Density-matrix bounds for HBOH⁻ as the B–O bond stretches, (6e, 6o)

The model geometry is planar Cs, with these bond lengths in Å: B–O 1.42; B–H1 1.30; O–H2 0.96. Angles: H1–B–O 102°, H2–O–B 103°. Dihedral: H1–B–O–H2 180°. From there B–O is set to r = 1.2, 1.42, 1.7, 2.1, 2.4, 2.8 and 3.5 Å, the pieces moving rigidly. At each point H is the Coulomb Hamiltonian of 6 electrons in the 6 natural orbitals of a ¹A′ CASSCF/cc-pVDZ solution, with 5 inner orbitals (4 a′, 1 a″) kept full. This finite model is defined by its integrals in double precision, and its lower bounds say nothing about the continuum.

Orbitals at 1.42 Å (Cs labels; main atomic weights):
1 (a′): σ(B–O); O 2p 63%, B 2p 12%
2 (a′): σ(B–H1); H1 1s 56%, B 2p 32%
3 (a′): on B; B 2s 49%, B 2p 46%
4 (a″): B 2pπ
5 (a′): σ*(B–H1); B 2p 42%, H1 1s 41%
6 (a′): σ*(B–O); B 2p 46%, O 2p 13%, non-valence 19%

E(r) is H's lowest singlet eigenvalue, in millihartree (mEh) from −100.624 hartree. The correlation energy will mean its depth below the restricted Hartree–Fock solution of H that is reached from Φ, the closed-shell determinant of these orbitals with most weight in that state. How do the lower bounds hold up along this path, and do MP2 or coupled cluster fall below them?

Energy bounds are rounded outwards (lower ones down, upper ones up), and MP2, CCSD and CCSD(T) energies towards E. The bounds' gaps, and the percentages that follow, come from the printed numbers.

⟨H⟩ is linear in the one- and two-electron density matrices (the moments), so its minimum under conditions that every state obeys is a lower bound, here certified in interval arithmetic. The minimizing moments are called the optimum. With annihilators a, occupations n = a†a and their total N, ⟨B†B⟩ ≥ 0 for any linear combination B of monomials aa (D), a†a† (Q) or a†a (G). For aaa (T1) or a†aa (T2), the three-electron terms cancel in ⟨B†B + BB†⟩ ≥ 0. The moments are spin-invariant, and obey the sum rules ⟨X(N − 6)⟩ = ⟨XS_z⟩ = 0 for X = 1 or a†a.

Full CI gives the trial state Ψ (¹A′), which is numerically exact, so the gaps below are the lower bounds' own slack.
r | natural occupations | weight of Φ | correlation energy | E ≤
1.2 Å | 1.99 1.98 1.95 0.05 0.02 0.01 | 0.96 | 38.8 | 8.145
1.42 Å | 1.99 1.98 1.93 0.07 0.02 0.01 | 0.95 | 46.2 | −45.917
1.7 Å | 1.98 1.98 1.92 0.08 0.03 0.02 | 0.94 | 54.5 | −33.356
2.1 Å | 1.98 1.96 1.90 0.09 0.05 0.02 | 0.92 | 62.6 | 8.827
2.4 Å | 1.98 1.94 1.90 0.09 0.06 0.02 | 0.91 | 66.0 | 35.504
2.8 Å | 1.98 1.93 1.90 0.09 0.07 0.02 | 0.91 | 67.9 | 62.080
3.5 Å | 1.98 1.93 1.90 0.09 0.07 0.02 | 0.91 | 65.5 | 93.960

Lower bounds, with each gap as a share of the correlation energy:
r | DQ | DQG | DQG+T1 | DQG+T1+T2
1.2 Å | −14.6 (59%) | 5.98 (5.6%) | 7.849 (0.76%) | 8.140 (0.013%)
1.42 Å | −75.6 (64%) | −48.83 (6.3%) | −46.343 (0.92%) | −45.926 (0.019%)
1.7 Å | −69.6 (67%) | −36.98 (6.6%) | −33.943 (1.1%) | −33.373 (0.031%)
2.1 Å | −29.9 (62%) | 4.85 (6.4%) | 8.100 (1.2%) | 8.800 (0.043%)
2.4 Å | −2.9 (58%) | 31.53 (6.0%) | 34.771 (1.1%) | 35.475 (0.044%)
2.8 Å | 23.0 (58%) | 58.19 (5.7%) | 61.397 (1.0%) | 62.051 (0.043%)
3.5 Å | 52.5 (63%) | 90.32 (5.6%) | 93.397 (0.86%) | 93.935 (0.038%)
mean seconds | 0.04 | 0.07 | 0.1 | 0.7

Next is the DQG optimum, uncertified. An eigenvalue is the least value of a condition's mean square over B with coefficients of norm 1 (– if above −10⁻⁵).
r | DQG gap | largest difference from Ψ's occupations | T1 eigenvalue | T2 eigenvalue | gap closed by T1
1.2 Å | 2.165 | 0.0047 | −0.0035 | −0.0054 | 86%
1.42 Å | 2.913 | 0.0072 | −0.0049 | −0.0077 | 85%
1.7 Å | 3.624 | 0.010 | −0.0064 | −0.0098 | 84%
2.1 Å | 3.977 | 0.012 | −0.0067 | −0.0095 | 82%
2.4 Å | 3.974 | 0.012 | −0.0063 | −0.0089 | 82%
2.8 Å | 3.89 | 0.011 | −0.0059 | −0.0088 | 82%
3.5 Å | 3.64 | 0.011 | −0.0059 | −0.0092 | 85%

At 1.42 Å, Ψ has the leading weights |222000⟩ 0.950, |220200⟩ 0.033, |202020⟩ 0.0081 (digits are occupations of that point's natural orbitals, in order). The DQG optimum violates T2, for example on orbitals 3 [on B], 5 [σ*(B–H1)] and 6 [σ*(B–O)]. Take B₁ = a†₅↓a₆↑a₃↑ and B₂ = a†₅↓a₅↑a₃↑ (braces are anticommutators).
rounded mean of | Ψ | DQG
{B₁†, B₁} = n₃↑(1−n₅↓)n₆↑ + (1−n₃↑)n₅↓(1−n₆↑) = n₅↓ − n₃↑n₅↓ + n₃↑n₆↑ − n₅↓n₆↑ | 0.0066 | 0.0049
{B₂†, B₂} = n₃↑n₅↑(1−n₅↓) + (1−n₃↑)(1−n₅↑)n₅↓ | 0.0003 | −0.0001
{B₁†, B₂} = [n₃↑(1−n₅↓) − (1−n₃↑)n₅↓]a†₆↑a₅↑ = (n₃↑ − n₅↓)a†₆↑a₅↑ | 0.0006 | 0.0026
The last column's −0.0001 for B₂ is already impossible, and the cross term makes it worse. For B = B₁ − 2B₂, ⟨B†B + BB†⟩ = 0.0049 − 4×0.0001 − 4×0.0026 = −0.0059, against 0.0054 in Ψ. Alone, this 2×2 block gives E ≥ −48.75, closing 2.7% of the gap.

That optimum also violates T1, for example on orbitals 1 [σ(B–O)], 4 [B 2pπ], 5 [σ*(B–H1)] and 6 [σ*(B–O)]. Take B₁ = a₅↓a₄↑a₁↑ and B₂ = a₆↓a₄↑a₁↑.
rounded mean of | Ψ | DQG
{B₁†, B₁} = n₁↑n₄↑n₅↓ + (1−n₁↑)(1−n₄↑)(1−n₅↓) = 1 − n₁↑ − n₄↑ − n₅↓ + n₁↑n₄↑ + n₁↑n₅↓ + n₄↑n₅↓ | 0.0056 | 0.0048
{B₂†, B₂} = n₁↑n₄↑n₆↓ + (1−n₁↑)(1−n₄↑)(1−n₆↓) | 0.0004 | 0.0006
{B₁†, B₂} = [n₁↑n₄↑ − (1−n₁↑)(1−n₄↑)]a†₅↓a₆↓ = −(1 − n₁↑ − n₄↑)a†₅↓a₆↓ | −0.0005 | −0.0029
In the last column the cross term's size exceeds the Cauchy–Schwarz limit √(0.0048×0.0006) = 0.0017. For B = B₁ + 2B₂, ⟨B†B + BB†⟩ = 0.0048 + 4×0.0006 − 4×0.0029 = −0.0044, against 0.0052 in Ψ. Alone, this 2×2 block gives E ≥ −48.81, closing 0.7% of the gap.

At 2.1 Å, where the DQG gap is largest in mEh, Ψ has the leading weights |222000⟩ 0.922, |220200⟩ 0.042, |202020⟩ 0.017. The DQG optimum violates T2, for example on orbitals 3 [on B], 5 [σ*(B–O)] and 6 [σ*(B–H1)]. Take B₁ = a†₅↓a₆↑a₃↑ and B₂ = a†₆↓a₆↑a₃↑.
rounded mean of | Ψ | DQG
{B₁†, B₁} = n₃↑(1−n₅↓)n₆↑ + (1−n₃↑)n₅↓(1−n₆↑) = n₅↓ − n₃↑n₅↓ + n₃↑n₆↑ − n₅↓n₆↑ | 0.0126 | 0.0091
{B₂†, B₂} = n₃↑n₆↑(1−n₆↓) + (1−n₃↑)(1−n₆↑)n₆↓ | 0.0006 | −0.0001
{B₁†, B₂} = −[n₃↑n₆↑ − (1−n₃↑)(1−n₆↑)]a†₆↓a₅↓ = (1 − n₃↑ − n₆↑)a†₆↓a₅↓ | 0.0018 | 0.0044
The last column's −0.0001 for B₂ is already impossible, and the cross term makes it worse. For B = B₁ − 2B₂, ⟨B†B + BB†⟩ = 0.0091 − 4×0.0001 − 4×0.0044 = −0.0089, against 0.0078 in Ψ. Alone, this 2×2 block gives E ≥ 4.97, closing 3.0% of the gap.

That optimum also violates T1, for example on orbitals 1 [σ(B–H1)], 4 [B 2pπ], 5 [σ*(B–O)] and 6 [σ*(B–H1)]. Take B₁ = a₅↑a₄↓a₁↑ and B₂ = a₆↑a₄↓a₁↑.
rounded mean of | Ψ | DQG
{B₁†, B₁} = n₁↑n₄↓n₅↑ + (1−n₁↑)(1−n₄↓)(1−n₅↑) = 1 − n₁↑ − n₄↓ − n₅↑ + n₁↑n₄↓ + n₁↑n₅↑ + n₄↓n₅↑ | 0.0098 | 0.0081
{B₂†, B₂} = n₁↑n₄↓n₆↑ + (1−n₁↑)(1−n₄↓)(1−n₆↑) | 0.0006 | 0.0008
{B₁†, B₂} = [n₁↑n₄↓ − (1−n₁↑)(1−n₄↓)]a†₅↑a₆↑ = −(1 − n₁↑ − n₄↓)a†₅↑a₆↑ | 0.0018 | 0.0047
In the last column the cross term's size exceeds the Cauchy–Schwarz limit √(0.0081×0.0008) = 0.0025. For B = B₁ − 2B₂, ⟨B†B + BB†⟩ = 0.0081 + 4×0.0008 − 4×0.0047 = −0.0075, against 0.0050 in Ψ. Alone, this 2×2 block gives E ≥ 4.89, closing 1.0% of the gap.

At 3.5 Å, Ψ has the leading weights |222000⟩ 0.909, |220200⟩ 0.041, |202020⟩ 0.027. The DQG optimum violates T2, for example on orbitals 1 [σ(B–H1)], 3 [on B] and 6 [σ*(B–H1)]. Take B₁ = a†₁↑a₆↑a₃↑ and B₂ = a†₃↓a₆↑a₁↓.
rounded mean of | Ψ | DQG
{B₁†, B₁} = (1−n₁↑)n₃↑n₆↑ + n₁↑(1−n₃↑)(1−n₆↑) = n₁↑ − n₁↑n₃↑ − n₁↑n₆↑ + n₃↑n₆↑ | 0.0573 | 0.0582
{B₂†, B₂} = n₁↓(1−n₃↓)n₆↑ + (1−n₁↓)n₃↓(1−n₆↑) | 0.0019 | −0.0001
{B₁†, B₂} = [n₆↑ + (1−n₆↑)]a†₃↑a†₃↓a₁↓a₁↑ = a†₃↑a†₃↓a₁↓a₁↑ | 0.0045 | 0.0098
The last column's −0.0001 for B₂ is already impossible, and the cross term makes it worse. For B = B₁ − 4B₂, ⟨B†B + BB†⟩ = 0.0582 − 16×0.0001 − 8×0.0098 = −0.0218, against 0.0517 in Ψ. Alone, this 2×2 block, the better of two tried, gives E ≥ 90.37, closing 1.4% of the gap.

MP2, CCSD (iterated from the CISD amplitudes) and CCSD(T) are floating-point values for the same H, on the restricted Hartree–Fock solution that Φ relaxes to. A ? means that the printed bounds do not decide. Unmarked values lie above E.
r | HOMO–LUMO gap (hartree) | MP2 | CCSD | CCSD(T)
1.2 Å | 0.52 | 22.8 | 8.198 | 8.166
1.42 Å | 0.50 | −27.7 | −45.845 | −45.887
1.7 Å | 0.48 | −11.0 | −33.239 | −33.310
2.1 Å | 0.47 | 35.2 | 8.995 | 8.885
2.4 Å | 0.47 | 63.4 | 35.672 | 35.551
2.8 Å | 0.45 | 90.5 | 62.222 | 62.100
3.5 Å | 0.39 | 120.2 | 94.049 | 93.948 ?
None of the values shown falls below a lower bound.

One point's lower bound and another's upper bound enclose E(3.5 Å) − E(1.42 Å), which the trial energies put at 139.877.
conditions | at least | at most | width over that
DQG | 90.32 − (−45.917) = 136.237 | 93.960 − (−48.83) = 142.79 | 4.7%
DQG+T1 | 93.397 − (−45.917) = 139.314 | 93.960 − (−46.343) = 140.303 | 0.71%
DQG+T1+T2 | 93.935 − (−45.917) = 139.852 | 93.960 − (−45.926) = 139.886 | 0.024%
DQG proves that 1.42 Å is the lowest of these points in this orbital space, whereas DQ cannot rule out 1.7 Å.